The best order of 5 unequal ions on a ring

5 classical particles move on a circle of radius 1: 1 of kind A (charge q = 1), 2 of kind B (charge q = 3), 1 of kind C (charge q = 4) and 1 of kind D (charge q = 9). A pair at chord distance r adds qq′/r. Find the order in the ground state, and enclose its energy E₀.

Bounds, including the cost of other orders, are rounded outwards (lower ones down, upper ones up), and the closest rival's energy down and its slack up. Percentages come from the printed bounds.

Clusters first. Each pair is best off diametrically opposite, which gives AB 2 × 1.5, AC 1 × 2, AD 1 × 4.5, BB 1 × 4.5, BC 2 × 6, BD 2 × 13.5, CD 1 × 18. So E₀ ≥ 71. The sum of a triple's three such pair energies has the minimum (certified as below) ABB 8.437 (×1), ABC 10.611 (×2), ABD 21.231 (×2), ACD 26.573 (×1), BBC 19.019 (×1), BBD 35.587 (×1), BCD 42.503 (×2). Each pair lies in 3 triples, and dividing the total by 3 gives E₀ ≥ 79.43. The 5 clusters of 4, divided by 3, give 86.27.

In a fixed cyclic order a pair's angle θ stays between 0 and 2π, and with r = 2 sin(θ/2) its energy has a second derivative of at least (1/8)qq′. Under shifts δ with Σqδ = 0, the pairs' Taylor terms ½ × (1/8)qq′(δ − δ′)² add up to (5/4)Σqδ², as Σq = 20. So trial angles with net torques G (per radian) bound their whole order by E ≥ E_trial − Σ (1/5)G²/q. Take ACBBD at 0, 54.2, 123.9, 187.9, 284.1 degrees. For each later particle, a row gives the distance, the pair energy and the torque on that particle, each calculated from the angles.
A₁ | 0.9111, 4.3903465, 4.2897 | 1.7651, 1.6996444, 0.4528 | 1.9952, 1.5035717, −0.0519 | 1.2299, 7.3173876, −4.6913
C₂ | 1.1429, 10.4999749, 7.5397 | 1.839, 6.5254362, 1.395 | 1.8134, 19.8527314, −4.6182
B₃ | 1.0598, 8.4918596, 6.7949 | 1.9702, 13.7040627, 1.1959
B₄ | 1.4886, 18.1375663, 8.137
particle | G | slack
A₁ | 0.0007 | 9.8×10⁻⁸
C₂ | −0.0268 | 3.6×10⁻⁵
B₃ | 0.0017 | 1.9×10⁻⁷
B₄ | 0.001 | 6.7×10⁻⁸
D₅ | 0.0234 | 1.2×10⁻⁵
The rows' pair energies sum to 14.9109502 + 36.8781425 + 22.1959223 + 18.1375663. The minimum for ACBBD is therefore in [92.122532, 92.122582].

trial for ACBBD | lower | upper | gap/E₀
equal spacing | 83 | 95 | 13%
equilibrium rounded to 5° | 92.093 | 92.131 | 0.041%
equilibrium rounded to 1° | 92.1212 | 92.1230 | 0.0020%
equilibrium rounded to 0.1° | 92.122532 | 92.122582 | 5.4×10⁻⁵%
Measured from the final upper bound, the cluster bounds leave 23%, 14% and 6.4%.

The closest rival, ABCBD, taken at 0, 47.8, 117.5, 188.5, 285.1, has the torques −0.0004, −0.0129, 0.0233, −0.0149, 0.0049, so it can't go below its energy less its slack, 92.12741 − 0.00006 = 92.12735. Certifying all 6 orders (up to rotation and reflection) at their equilibria, in interval arithmetic, took under 0.01 s.
rank | order | spacings, each to the nearest degree | E, at least
1 | ACBBD | 54, 70, 64, 96, 76 | 92.122563
2 | ABCBD | 48, 70, 71, 97, 75 | 92.12740
3 | ABBCD | 48, 63, 70, 105, 75 | 92.236
4 | ABDBC | 46, 96, 97, 71, 51 | 92.274
5 | ABBDC | 45, 63, 96, 104, 51 | 92.389
6 | ABCDB | 45, 70, 104, 95, 45 | 92.426
The first equilibrium's energy is at most 92.122564. So 92.122563 ≤ E₀ ≤ 92.122564, and the ground state is ACBBD. Any inequivalent order costs at least 0.0048 more, about 0.0052% of E₀.